Borromean windows of AABC and its parts, in Yukawa wells

Particles move in the three-dimensional continuum at zero total momentum, with H = Σkᵢpᵢ² + gΣxᵢⱼ v(rᵢⱼ), p = −i∇ and v(r) = −exp(−r)/r. Here k = ħ²/2m is 1 for A, 1/10 for B and 1/3 for C, and x is 0 for AA, 1 for AB, 0.85 for AC and 0.32 for BC. Like particles are bosons. For AAB, AAC, ABC and AABC, numbered as written, bound the critical g above which H has negative spectrum. Which can be bound while none of their parts is?

Bounds are rounded outwards (lower ones down, upper ones up), which can only narrow a proved window. The table's ratios come from the printed bounds, and are also rounded outwards.

Counting nodes at zero energy shows that p² + gv first binds at g₀ ∈ [1.6798, 1.6799]. So a pair binds at g₀(kᵢ + kⱼ)/x, which is in [1.847, 1.848] for AB, [2.634, 2.636] for AC and [2.274, 2.275] for BC.
If the kinetic energy T is at least Σaᵢⱼpᵢⱼ², with each pᵢⱼ conjugate to rᵢⱼ, then H ≥ 0 for g ≤ g₀ min(a/x). The naive shares (kᵢ + kⱼ)/(number of bodies − 1) drop each pair's overall motion, and Hall and Post's (kᵢ + kⱼ)(mᵢ + mⱼ)/Σm do not. Better still, take a simplex with squared edges Dᵢⱼ, put (Dⱼₗ − Dᵢₗ)/2Dᵢⱼ of each spectator's pₗ into pᵢⱼ, match T whenever pᵢ = −pⱼ and the rest vanish, and tune D until a is nearly proportional to x. Shares and their equations are exact rationals, used unrounded, and decimals of a/x are rounded down. In the other direction, a trial state has negative energy above g = ⟨T⟩/⟨−Σxv⟩.

AAB. For AB, the naive a/x = 11/20 gives 0.923, and Hall and Post's 1.008 gives 1.693. Edges D₁₂ = 61 and D₁₃ = 32 give p₁₂ = (p₁ − p₂)/2 and p₁₃ = (p₁ − p₃)/2 − (29/64)p₂. Matching needs
a₁₂ + 1.8169 a₁₃ ≈ 2
(1/4) a₁₂ + 1.0022 a₁₃ ≈ 1.1
so T ≈ 0.01060 p₁₂² + 1.095 (p₁₃² + p₂₃²). Now a/x ≥ 1.094, and nothing binds up to 1.837. A Gaussian with ⟨r²⟩ ≈ (7.73, 4.05) has ⟨T⟩ ≤ 1.221 and ⟨Σxv⟩ ≤ −0.4102, so its energy is negative from g = 2.977.

AAC. For AC, the naive a/x = 0.7843 gives 1.317, and Hall and Post's 1.254 gives 2.106. Edges D₁₂ = 61 and D₁₃ = 35 give p₁₂ = (p₁ − p₂)/2 and p₁₃ = (p₁ − p₃)/2 − (13/35)p₂. Matching needs
a₁₂ + 1.5188 a₁₃ ≈ 2
(1/4) a₁₂ + 1.0165 a₁₃ ≈ 1.333
so T ≈ 0.01260 p₁₂² + 1.309 (p₁₃² + p₂₃²). Now a/x ≥ 1.539, and nothing binds up to 2.585. A Gaussian with ⟨r²⟩ ≈ (7.07, 4.05) has ⟨T⟩ ≤ 1.459 and ⟨Σxv⟩ ≤ −0.3486, so its energy is negative from g = 4.186.

ABC. For AB, AC and BC, the naive a/x = (11/20, 0.7843, 0.6770) gives 0.923, and Hall and Post's (0.8642, 0.4481, 1.257) gives only 0.752. Edges D₁₂ = 54, D₁₃ = 71 and D₂₃ = 42 give p₁₂ = (p₁ − p₂)/2 − (29/108)p₃, p₁₃ = (p₁ − p₃)/2 − (6/71)p₂ and p₂₃ = (p₂ − p₃)/2 + (17/84)p₁. Matching needs
a₁₂ + 0.3416 a₁₃ + 0.0886 a₂₃ ≈ 1.1
0.5906 a₁₂ + a₁₃ + 0.4933 a₂₃ ≈ 1.333
0.0536 a₁₂ + 0.1726 a₁₃ + a₂₃ ≈ 0.4333
so T ≈ 0.8341 p₁₂² + 0.7094 p₁₃² + 0.2662 p₂₃². Now a/x ≥ (0.8340, 0.8346, 0.8317), and nothing binds up to 1.397. A Gaussian with ⟨r²⟩ ≈ (3.88, 5.08, 3.08) has ⟨T⟩ ≤ 0.9917 and ⟨Σxv⟩ ≤ −0.4376, so its energy is negative from g = 2.267.

AABC. For AB, AC and BC, the naive a/x = (11/30, 0.5228, 0.4513) gives 0.615, and Hall and Post's (0.8066, 0.4183, 1.173) gives 0.702. Edges D₁₂ = 187, D₁₃ = 103, D₁₄ = 125 and D₃₄ = 59 give p₁₂ = (p₁ − p₂)/2, p₁₃ = (p₁ − p₃)/2 − (42/103)p₂ − (33/103)p₄, p₁₄ = (p₁ − p₄)/2 − (31/125)p₂ − (22/125)p₃ and p₃₄ = (p₃ − p₄)/2 + (11/59)(p₁ + p₂). Matching needs
a₁₂ + 1.6481 a₁₃ + 1.1190 a₁₄ ≈ 2
(1/4) a₁₂ + 1.0085 a₁₃ + 0.4622 a₁₄ + 0.0983 a₃₄ ≈ 1.1
(1/4) a₁₂ + 0.6807 a₁₃ + 1.0635 a₁₄ + 0.4712 a₃₄ ≈ 1.333
0.0645 a₁₃ + 0.2100 a₁₄ + a₃₄ ≈ 0.4333
so T ≈ 0.008118 p₁₂² + 0.7657 (p₁₃² + p₂₃²) + 0.6523 (p₁₄² + p₂₄²) + 0.2470 p₃₄². Now a/x ≥ (0.7657, 0.7674, 0.7717), and nothing binds up to 1.286. A Gaussian with ⟨r²⟩ ≈ (7.27, 4.02, 4.91, 2.43) has ⟨T⟩ ≤ 1.688 and ⟨Σxv⟩ ≤ −0.8068, so its energy is negative from g = 2.093.

Sums of correlated Gaussians (their number and time in brackets) give upper bounds. A cluster also has negative spectrum once any part of it does, which gives the better upper bound 1.848 for AAB (from AB) and 2.636 for AAC (from AC). The last column is the critical g relative to the g at which one of the cluster's pairs first binds, so it is at most 1.
cluster | critical g ≥ | ≤, small basis | ≤, large basis | ratio
AAB | 1.837 | 1.857 (8, 0.1 s) | 1.851 (32, 1.3 s) | [0.994, 1.000]
AAC | 2.585 | 2.649 (8, 0.1 s) | 2.639 (32, 0.9 s) | [0.980, 1.000]
ABC | 1.397 | 1.746 (8, 0.1 s) | 1.697 (32, 0.6 s) | [0.755, 0.919]
AABC | 1.286 | 1.629 (10, 0.2 s) | 1.598 (48, 3.5 s) | [0.695, 0.866]
For AAB no window below the pair's 1.847 is proved. For AAC no window below the pair's 2.634 is proved. ABC is bound with no bound part for 1.697 < g ≤ 1.847. AABC has negative spectrum before any pair does, but ABC is only excluded up to 1.397, so which of them binds first is undecided.